The total spin of the ground state of a Heisenberg magnet on two squares that share a corner

Site i has spin sᵢ and spin vector Sᵢ (ħ = 1). How large can the total spin of a ground state be, and how much does a larger spin cost?
  H = 3S₁·S₂ + 3S₁·S₃ + 2S₂·S₄ + 2S₃·S₄ + 2S₄·S₅ + 2S₄·S₆ + 3S₅·S₇ + 3S₆·S₇, with all spins 1/2

Bounds are rounded outwards (lower ones down, upper ones up). Percentages come from the rounded numbers as printed.

First take −4a − 3b + 4c + 2d, where a = (1,2)(3,4)(5,7), b = (1,3)(2,4)(5,7), c = (1,2)(4,5)(6,7), d = (1,2)(3,7)(5,6) are products of singlets (↑↓ − ↓↑)/√2, with the free spin up. Between two of them, Sᵢ·Sⱼ is −3/4 or 3/4 times the overlap if their bonds link i to j in an odd or even number of steps, and otherwise 0. So
  ⟨a|H|a⟩ = (3/4)(−3 − 2 − 3) = −6
  ⟨a|b⟩ = 1/2, ⟨a|H|b⟩ = (3/8)(−3 − 3 − 2 − 2 − 3) = −39/8
  ⟨a|c⟩ = −1/4, ⟨a|H|c⟩ = (−3/16)(−3 − 2 − 2 − 2 − 3 − 3) = 45/16
  ⟨a|d⟩ = 1/4, ⟨a|H|d⟩ = (3/16)(−3 − 2 − 2 + 2 − 3 + 3) = −15/16
  ⟨b|H|b⟩ = (3/4)(−3 − 2 − 3) = −6
  ⟨b|c⟩ = −1/8, ⟨b|H|c⟩ = (−3/32)(−3 − 3 − 2 − 2 − 2 − 2 − 3 − 3) = 15/8
  ⟨b|d⟩ = 1/8, ⟨b|H|d⟩ = (3/32)(−3 − 3 − 2 − 2 − 2 + 2 − 3 + 3) = −15/16
  ⟨c|H|c⟩ = (3/4)(−3 − 2 − 3) = −6
  ⟨c|d⟩ = −1/4, ⟨c|H|d⟩ = (−3/16)(−3 + 2 − 2 + 2 + 3 − 3) = 3/16
  ⟨d|H|d⟩ = (3/4)(−3) = −9/4
and ⟨H⟩ = [16·(−6) + 24·(−39/8) − 32·(45/16) − 16·(−15/16) + 9·(−6) − 24·(15/8) − 12·(−15/16) + 16·(−6) + 16·(3/16) + 4·(−9/4)]/[16 + 24·(1/2) − 32·(−1/4) − 16·(1/4) + 9 − 24·(−1/8) − 12·(1/8) + 16 + 16·(−1/4) + 4] = −49/6 ≤ −8.1666.

If the spins of two groups of sites add up to p ≥ q, the scalar product of their spin vectors is at least −q(p + 1). Two groups of sites whose spins add up to p and q have, at total spin S, a scalar product of at least [S(S+1) − p(p+1) − q(q+1)]/2. When a block's field μ equals one of its allowed values of S, S(S+1)/2 − μS is least there. A multiplet of spin 3/2 or more has a member with Σᵢ Sᵢᶻ ≥ 3/2. On it, write H as the sum of the left sides in
  (6/5)[S₁·(S₂ + S₃) − (3/2)(S₁ + S₂ + S₃)ᶻ] ≥ (6/5)[(15/4 − 3/4 − 2)/2 − 9/4] = −21/10
  (1/5)S₄·(S₂ + S₃ + S₅ + S₆) ≥ −(1/5)·(1/2)·3 = −3/10
  (6/5)[S₇·(S₅ + S₆) − (3/2)(S₅ + S₆ + S₇)ᶻ] ≥ −21/10
  (9/5)[(S₁ + S₄)·(S₂ + S₃) − (S₁ + S₂ + S₃ + S₄)ᶻ] ≥ (9/5)[(2 − 2·2)/2 − 1] = −18/5
  (9/5)[(S₄ + S₇)·(S₅ + S₆) − (S₄ + S₅ + S₆ + S₇)ᶻ] ≥ −18/5
  (18/5)Σᵢ Sᵢᶻ ≥ 27/5
The shared terms add up: 6/5 + 9/5 = 3 for S₁·S₂, S₁·S₃, S₅·S₇, S₆·S₇; −(6/5)·(3/2) − 9/5 + 18/5 = 0 for S₁ᶻ, S₂ᶻ, S₃ᶻ, S₇ᶻ, S₅ᶻ, S₆ᶻ; 1/5 + 9/5 = 2 for S₂·S₄, S₃·S₄, S₄·S₅, S₄·S₆; −9/5 − 9/5 + 18/5 = 0 for S₄ᶻ. So its energy is at least −63/10 = −6.3.

Every ground state therefore has spin 1/2, and reaching spin 3/2 costs at least −63/10 + 49/6 = 28/15 ≥ 1.8666. Numerically (uncertified) the two energies are −8.739 and −5.677, so that is 61% of the true cost.